The head of the 1 ← 0 band of ⁸⁷Rb³¹P

For the ³Σ⁻ state of ⁸⁷Rb³¹P, with electron spin ignored, let ρ = r/(3.205 Å) > 0 be the scaled bond length and z = 1 − 1/ρ. At rotational quantum number J, in cm⁻¹,

H_J = 0.07187(−d²/dρ² + J(J + 1)/ρ²) + V, V = 110500z² − 138000z³ − 101000z⁴ − 497000z⁵ + 5600000z⁶.

The constant B = 0.07187 belongs to the reduced mass 22.835 u. V was fitted to CCSD(T)/def2-TZVPP energies from 2.90 to 3.75 Å (rms error 0.7 cm⁻¹ about its unrounded minimum) and made to keep a single well outside that range; the rounded numbers define H_J.

Its eigenvalues are E(v, J), v = 0, 1, …. The R branch has lines R(J) = E(1, J + 1) − E(0, J). Find a J at which they stop rising and turn back, and prove it. All claims are about this model, not about experiment.

Bounds, including derived ones, are rounded outwards (lower ones down, upper ones up). Widths come from the rounded bounds, not all of which are printed.

An uncertified grid solution has rotational constants B₀ = 0.0716733 and B₁ = 0.0712773. With m = J + 1 the lines are then near 176.66 + 0.1429506m − 0.000396m², highest at J ≈ 179.49. The centrifugal term −4Dm³, with D = 0.07187²/110500 = 4.67×10⁻⁸, moves this to 160.9, and the grid's own lines peak at J = 156. A proof needs opposite signs for

R(156) − R(155) = E(1, 157) − E(1, 156) − E(0, 156) + E(0, 155),
R(157) − R(156) = E(1, 158) − E(1, 157) − E(0, 157) + E(0, 156).

Upper bounds alone decide neither. Sharp lower bounds up to v = 1 need a rough one on v = 2. Sturm's theorem gives V ≥ 80000(z + 0.004)² − 5 on z < 1. This Kratzer potential has the exact levels 80000·1.004²·(1 − g/n²) − 5, with g = 80000/0.07187 = 1113120.91 and n = v + ½ + √(g + (J + ½)²). Hence E(2, 155) ≥ 2078.2 (n = 1068.943230), E(2, 156) ≥ 2099.7 (n = 1069.089501), E(2, 157) ≥ 2121.3 (n = 1069.236689) and E(2, 158) ≥ 2143.1 (n = 1069.384794).

At J = 157, the 2 functions ρ^(1203.7 + k) exp(−1180ρ), k = 0, 1, have Ritz values θ = 1837.885, 2004.620, rounded up. The residuals (H − θᵢ)φᵢ of the Ritz vectors have the Gram matrix

G ≈ [8.393, −2.595; −2.595, 32.61].

The distances to 2121.3 are d = 283.4, 116.7. Lehmann's lower bounds are the eigenvalues of the matrix form of Temple's formula,

θᵢδᵢⱼ − Gᵢⱼ/√(dᵢdⱼ) ≈ [1837.855, 0.014; 0.014, 2004.340],

namely E(0, 157) ≥ 1837.854 and E(1, 157) ≥ 2004.339.

The table's first two rows take their upper bounds from ρ^1203.7 to ρ^1204.7, times exp(−1180ρ), and each later row adds one power at either end. Widths of enclosures are relative to 2B = 0.14374, the spacing of lines near the band's origin. Bounds that are not printed are kept to 7 decimals. Lehmann's times leave out optimizing the Kratzer potential and the exponents.

lower bounds | width of E(0, 157) | width of E(1, 157) | R(156) − R(155) | R(157) − R(156) | time
Kratzer | 7690% | 21100% | [−42, 42] | [−42, 42] | 200 ms
Lehmann, 2 functions | 22% | 195% | [−0.32, 0.32] | [−0.32, 0.32] | 20 ms
Lehmann, 4 functions | 0.12% | 191% | [−0.28, 0.28] | [−0.28, 0.28] | 20 ms
Lehmann, 6 functions | 0.010% | 0.16% | [0.00079, 0.00131] | [−0.00026, 0.00025] | 30 ms
Lehmann, 8 functions | 7.0×10⁻⁵% | 0.0044% | [0.001042, 0.001054] | [−0.000018, −0.000003] | 30 ms
Lehmann, 10 functions | 7.0×10⁻⁵% | 0.00014% | [0.0010481, 0.0010487] | [−0.0000102, −0.0000096] | 40 ms
Lehmann, 12 functions | 7.0×10⁻⁵% | 7.0×10⁻⁵% | [0.0010482, 0.0010486] | [−0.0000101, −0.0000097] | 40 ms

Both signs are first decided with 8 functions. The last row gives

J | E(0, J) | E(1, J + 1) | R(J)
155 | [1794.4480227, 1794.4480228] | [1982.9078942, 1982.9078943] | [188.4598714, 188.4598716]
156 | [1816.0932728, 1816.0932729] | [2004.5541927, 2004.5541928] | [188.4609198, 188.4609200]
157 | [1837.8679178, 1837.8679179] | [2026.3288278, 2026.3288279] | [188.4609099, 188.4609101]

So the R branch of ⁸⁷Rb³¹P turns back at J = 156, about 11.8 cm⁻¹ above the band's origin. The rigid estimate 179.49 is 23 lines too late, and the corrected one, 160.9, is 5 lines too late.

Gaps and ratios use the printed bounds unless stated. Intermediate decimals and uncertified values are each rounded from full precision, but the formula for the lines and both estimates of J use the printed constants.